An off-centre donor in a parabolic wire and a parallel magnetic field

The confinement has ω_x = 1 and ω_y = 1, and B = 2 lies along z. In effective atomic units and without spin, H = ½(p + A)² + ½(x − 1)² + ½y² − 1/r, with A = (−y, x, 0). Enclose E, the second level with even parity under z → −z, in the 3D continuum.

Bounds, including intermediate ones, are rounded outwards (lower ones down, upper ones up). Gaps and percentages come from the printed numbers.

Expanded, H = H₀ − 1/r with H₀ = ½p² + ρ² − x + L_z + 0.5, where ρ² = x² + y². Its normal modes have Ω⁴ − 6Ω² + 1 = 0, or Ω = 0.4142 and 2.414, and motion along z is free. So its spectrum in the sector starts at E₀ ≈ 1.414.

Giving 0.11p² to the attraction puts its level n = 2 at −0.125/0.22. Then H₀ − 0.11p² has Ω⁴ − 5.12Ω² + 0.3136 = 0, or Ω = 0.2490 and 2.249; and a classical minimum of −11/56, so it's at least 1.0525. Together, E ≥ 0.4843.

To prove E ≥ ε, show that H − ε has at most one negative eigenvalue. For a share t of the kinetic energy, write H − ε = [t(p² + λ²)/2 − 1/r] + W. The bracket is diagonal in the Sturmians, which are Coulomb functions with the common exponent λ and ⟨1/r⟩ = 1. Its entries are tλn − 1, with n = radial nodes + ℓ + 1, so only the first few are negative. If W ≥ 0, then W ≥ WP(PWP)⁻¹PW for any projector P (Aronszajn), and with P on a few Sturmians that leaves a finite matrix.

Now P takes all Sturmians with n ≤ N. The upper bound is Rayleigh–Ritz's in the same shells, with its own λ, and both are checked in interval arithmetic.
N | functions | λ | t | lower | upper | gap/binding | seconds, given λ
2 | 4 | 2.4 | 0.16 | 0.71 | 2.10 | 5.1 | 0.02
3 | 10 | 2.4 | 0.13 | 0.85 | 1.60 | 2.7 | 0.01
5 | 35 | 2.4 | 0.098 | 0.98 | 1.30 | 1.2 | 0.02
7 | 84 | 2.4 | 0.083 | 1.055 | 1.192 | 0.50 | 0.05
10 | 220 | 3 | 0.052 | 1.109 | 1.153 | 0.16 | 0.2
14 | 560 | 3 | 0.049 | 1.129 | 1.141 | 0.044 | 1
With E₀ ≈ 1.4142, the binding energy obeys 0.273 ≤ E₀ − E ≤ 0.286, and relative gaps use its lower end. The earlier lower bound falls short of the best upper one by 241% (shared kinetic energy).

Keeping only the lowest angular momenta, at N = 10 and the same λ, with t searched afresh:
max ℓ | its weight in ψ at N = 14 (uncertified) | lower | upper
0 | 0.1785 | 0.39 | 3.5
1 | 0.1876 | 0.70 | 1.83
2 | 0.2617 | 0.89 | 1.46
3 | 0.1709 | 0.96 | 1.32
4 | 0.0943 | 1.01 | 1.24

The best Ritz function's moments (uncertified) are ⟨1/r⟩ ≈ 0.778, ⟨x²⟩ ≈ 1.48, ⟨y²⟩ ≈ 0.533, ⟨z²⟩ ≈ 2.32, ⟨x⟩ ≈ 0.920 and ⟨L_z⟩ ≈ −1.62.

Other levels, bounded the same way:
sector | level | lower | upper | level − E ≥ | ≤
even in z | 1 | 0.55786 | 0.55802 | −0.58314 | −0.57098

Varying the offset, which leaves E₀ the same:
offset | binding at least | at most
0.1 | 0.2737 | 0.2780
0.6 | 0.284 | 0.296
1 | 0.273 | 0.286